Completing the square for HeH₄⁵⁺ as a trigonal bipyramid

Nuclei 1–3 (charge 1) are at height z = 0, 0.6 from the z axis, at azimuths 0°, 120° and 240°; nucleus 4 (charge 1) is at (0,0,1.2); nucleus 5 (charge 2) is at (0,0,−1.2). They are held fixed. An electron in ℝ³, at distances r₁, …, r₅ from them, has H = −½Δ − 1/r₁ − 1/r₂ − 1/r₃ − 1/r₄ − 2/r₅ in atomic units. We bound its ground energy E from below by an inequality that holds point by point.

Bounds are rounded outwards (lower ones down, upper ones up). Gaps, and the percentages of them closed, come from the printed numbers.

For any real vector field F, ‖∇ψ + Fψ‖² ≥ 0 shows that E is at least the infimum of W = V + ½div F − ½|F|², V being H's potential. With unit vectors uᵢ pointing away from the nuclei, div uᵢ = 2/rᵢ. So F = u₁ + u₂ + u₃ + u₄ + 2u₅ cancels V exactly, but reaches |F| = 6 far away and proves only E ≥ −18.

The point group C₃v makes the sites within {1–3} equivalent. The distances are
site | to 1 | to 2 | to 3 | to 4 | to 5
1 | 0 | 1.04 | 1.04 | 1.34 | 1.34
4 | 1.34 | 1.34 | 1.34 | 0 | 2.4
5 | 1.34 | 1.34 | 1.34 | 2.4 | 0

Keep those cusps but let F = Σ fᵢuᵢ weaken with tᵢ = rᵢ/(rᵢ + 1). Then V + ½div F = Σ [(fᵢ − Zᵢ)/rᵢ + ½uᵢ·∇fᵢ], Zᵢ being the charges. Tuning the coefficients, and then searching among round ones nearby, gives
f₁ = 1 − 2.6t₁ − 1.8t₁² + 0.7t₁(t₂+t₃) + 1.7t₁t₄ + 1.8t₁t₅,
f₄ = 1 − 2.2t₄² + 0.1t₄(t₁+t₂+t₃) − 0.9t₄t₅,
f₅ = 2 − 1.5t₅ − 4.2t₅² + 1.7t₅(t₁+t₂+t₃) − 1.1t₅t₄,
and the others by symmetry. Far away every t is 1, so Σ fᵢ = 3×1.5 + (−1.8) + 0.3 = 3 and W = −4.5. At some nearer points, in floating point, with W from the two rounded columns before it:
point | all tᵢ | all fᵢ | V + ½div F | ½F² | W
centroid | 0.38 0.38 0.38 0.55 0.55 | 0.68 0.68 0.68 0.14 0.65 | −5.130 | 0.130 | −5.260
midway 1–2 | 0.34 0.34 0.47 0.55 0.55 | 0.76 0.76 0.51 0.12 0.64 | −4.823 | 0.367 | −5.190
midway 1–4 | 0.40 0.50 0.50 0.40 0.65 | 0.69 0.49 0.49 0.47 0.53 | −4.084 | 1.025 | −5.109
midway 1–5 | 0.40 0.50 0.50 0.65 0.40 | 0.68 0.48 0.48 −0.06 1.39 | −4.605 | 0.399 | −5.004
1 beyond 1, seen from the centroid | 0.50 0.66 0.66 0.67 0.67 | 0.88 0.57 0.57 −0.26 0.71 | −1.948 | 2.931 | −4.879
At a nucleus W stays finite, but can depend on the direction of approach: −4.74 ± 0.38 at 1, −4.70 ± 0.28 at 4 and −4.12 ± 0.66 at 5. The lowest value that a search finds is −5.316, at the distances 1.3, 1.3, 1.6, 2.4, 0.51 from the nuclei. Points prove nothing between them, so interval arithmetic covers space, up to symmetry, with about 60000 boxes, and proves W ≥ −5.32 in all of them and beyond. Hence E ≥ −5.32.

W is concave in the coefficients, so tuning them is a convex problem. The proved floors below come from unrounded coefficients, tuned with a penalty on their size and a margin far away to spare boxes; the last column is the optimum without those, on sample points and uncertified. If ten million boxes give no proof, the penalty is raised, and the table counts only the last try. Gaps are measured from the top of −5.1308 ≤ E ≤ −5.1257, which 16 Sturmian shells give in 1.7 s.
terms in fᵢ | coefficients | E ≥ | gap/(−E) | boxes | time | optimum
tᵢ | 3 | −8.15 | 59% | 2000 | 0.2 s | −8.12
up to tᵢ² | 6 | −6.69 | 31% | 10000 | 0.2 s | −6.63
up to tᵢ⁴ | 12 | −5.82 | 14% | 50000 | 0.5 s | −5.77
up to tᵢ², tᵢtⱼ | 13 | −5.27 | 2.8% | 300000 | 1.7 s | −5.26
up to tᵢ³, tᵢtⱼ | 16 | −5.212 | 1.7% | 2000000 | 8.2 s | −5.210
up to tᵢ⁴, tᵢtⱼ, tᵢ²tⱼ, tᵢtⱼ² | 33 | −5.163 | 0.73% | 10000000 | 30 s | −5.159

From the optimum −6.63, two more powers of tᵢ close 57% of the gap, and the products tᵢtⱼ instead close 91%. Leaving out one product and its symmetric partners lowers the optimum −5.26 to −5.35 for t₁t₅ (1.34 apart), −5.30 for t₁t₄ (1.34 apart) and −5.29 for t₄t₅ (2.4 apart), but widens the fourth row's optimal gap by under a fifth for t₁t₂ (1.04 apart).